The scattering parameter of the finite-range potential √r (1 − r)² in the d wave, bounded by its Born series

In the continuum in three dimensions, H = −∇² + g v(r) (ħ = 1, mass ½), with v(r) = √r (1 − r)² for r < 1 and v = 0 beyond. At zero energy and ℓ = 2 the radial function R approaches r² − a/r³. How tightly do N Born terms confine a at g = −188 and g = 1500, and what changes with ℓ = 3?

Bounds are rounded outwards (lower ones down, upper ones up), as is the limit on the eigenvalues x, but coefficients in formulas go to the nearest. Percentages, except shares of μ, come from the printed numbers.

Expand R/r² = Σ(−g)ⁿfₙ from the free solution f₀ = 1. Later orders are bounded and solve −fₙ₊₁″ − 6fₙ₊₁′/r = v fₙ with fₙ₊₁′(1) = −5fₙ₊₁(1). Then a = m₀g − m₁g² + m₂g³ − …, with mₙ = fₙ₊₁(1).

v f₀ = √r − 2r^(3/2) + r^(5/2)
f₁ = 16/1575 − 4r^(5/2)/75 + 8r^(7/2)/119 − 4r^(9/2)/171
m₀ = 16/24225 ≈ 0.0006604747
v f₁ = 16√r/1575 − 32r^(3/2)/1575 + 16r^(5/2)/1575 − 4r³/75 + 1552r⁴/8925 − 107432r⁵/508725 + 2320r⁶/20349 − 4r⁷/171
f₂ = 50542/801241875 − 64r^(5/2)/118125 + 128r^(7/2)/187425 − 64r^(9/2)/269325 + 2r⁵/1875 − 776r⁶/294525 + 26858r⁷/10683225 − 290r⁸/264537 + 2r⁹/10773
m₁ = 3518/1818691875 ≈ 1.934357×10⁻⁶
m₂ ≈ 7.274869×10⁻⁹, m₃ ≈ 2.950039×10⁻¹¹, m₄ ≈ 1.229038×10⁻¹³, m₅ ≈ 5.174397×10⁻¹⁶, m₆ ≈ 2.187747×10⁻¹⁸

These are moments of a positive measure μ on the eigenvalues x of the Birman–Schwinger kernel K = √v (−∇²)⁻¹ √v, and a = ∫ g dμ/(1 + gx). Here Tr K = 16/1575 ≈ 0.010159 and Tr K² = 292/12718125 ≈ 0.000022959, which exceeds each x², so 0 < x < 1/208. For g > −208, Jensen's inequality for dμ shows that (16g/24225)/(1 + 1759g/600600) is below a for repulsion and above it for attraction. For x dμ it gives a ≤ 16g/24225 − (1.93436×10⁻⁶ g²)/(1 + 0.00376087g). For (1 − 208x)dμ, whose mean is (m₁ − 208m₂)/(m₀ − 208m₁) ≈ 0.00163169, it gives a ≥ 0.000390743g/(1 + 0.00163169g) + 0.000269732g/(1 + g/208). With m₀m₂ − m₁² ≈ 1.0631×10⁻¹², m₀m₃ − m₁m₂ ≈ 5.4121×10⁻¹⁵ and m₁m₃ − m₂² ≈ 4.1406×10⁻¹⁸, the two-point Gauss rule sharpens the first formula to (16g/24225 + 1.42792×10⁻⁶ g²)/(1 + 0.00509070g + 3.89471×10⁻⁶ g²). Decimals are shown rounded, while these formulas, the Born sums and the bounds use unrounded ones. The tables use such rules for N moments, fixing nodes at the ends of the range as needed (Radau, Lobatto), and gaps are relative to a as found by direct integration.

At g = −188 the sector has no bound state, since 188 < 208:
N | Born sum | lower | upper | gap
1 | −0.1242 | −1.292 | −0.124 | 279%
2 | −0.1925 | −0.836 | −0.276 | 134%
3 | −0.2409 | −0.634 | −0.357 | 66%
4 | −0.2777 | −0.551 | −0.408 | 34%
5 | −0.3066 | −0.467 | −0.4170 | 12%
6 | −0.3294 | −0.431 | −0.41873 | 2.9%
7 | −0.3476 | −0.4200 | −0.418864 | 0.27%
Direct integration (uncertified) gives −0.418878, so the four-term sum misses by 34% and the Gauss rule by 2.6%.

At g = 1500 the series diverges, its radius being below m₀/m₁ ≈ 341.4:
N | Born sum | lower | upper | gap
1 | 0.9907 | 0.120 | 0.991 | 343%
2 | −3.362 | 0.183 | 0.461 | 109%
3 | 21.19 | 0.219 | 0.336 | 46%
4 | −128.2 | 0.241 | 0.297 | 22%
5 | 805.1 | 0.2453 | 0.2624 | 6.7%
6 | −5089 | 0.2529 | 0.2601 | 2.8%
7 | 32290 | 0.2532 | 0.25488 | 0.66%
Direct integration (uncertified) gives 0.25430, so the upper bound has 76% of the slack at N = 4.

With ℓ = 3, R approaches r³ − a/r⁴, R/r³ = Σ(−g)ⁿfₙ, f₀ = 1 and −fₙ₊₁″ − 8fₙ₊₁′/r = v fₙ with fₙ₊₁′(1) = −7fₙ₊₁(1):
v f₀ = √r − 2r^(3/2) + r^(5/2)
f₁ = 16/2205 − 4r^(5/2)/95 + 8r^(7/2)/147 − 4r^(9/2)/207
m₀ = 16/64239 ≈ 0.0002490699
m₁ = 863/2455214580, m₂ ≈ 7.000156×10⁻¹⁰, m₃ ≈ 1.571107×10⁻¹²
Now Tr K = 16/2205 ≈ 0.0072562 and Tr K² = 412/47215665 ≈ 8.7259×10⁻⁶, so 0 < x < 1/338. For g > −338, 0.000185591g/(1 + 0.000881990g) + 0.0000634789g/(1 + g/338) ≤ a ≤ 16g/64239 − (3.51497×10⁻⁷ g²)/(1 + 0.00199153g). At g = −188 that is −0.0688 ≤ a ≤ −0.06668, around the integrated −0.067462, a gap of 3.1% instead of 66%. The Gauss rule (16g/64239 + 3.60677×10⁻⁷ g²)/(1 + 0.00285933g + 1.22468×10⁻⁶ g²) gives a ≤ −0.067382. Numerically, the largest x is 1/406.2 instead of 1/235.8, and its share of μ 39% instead of 57%.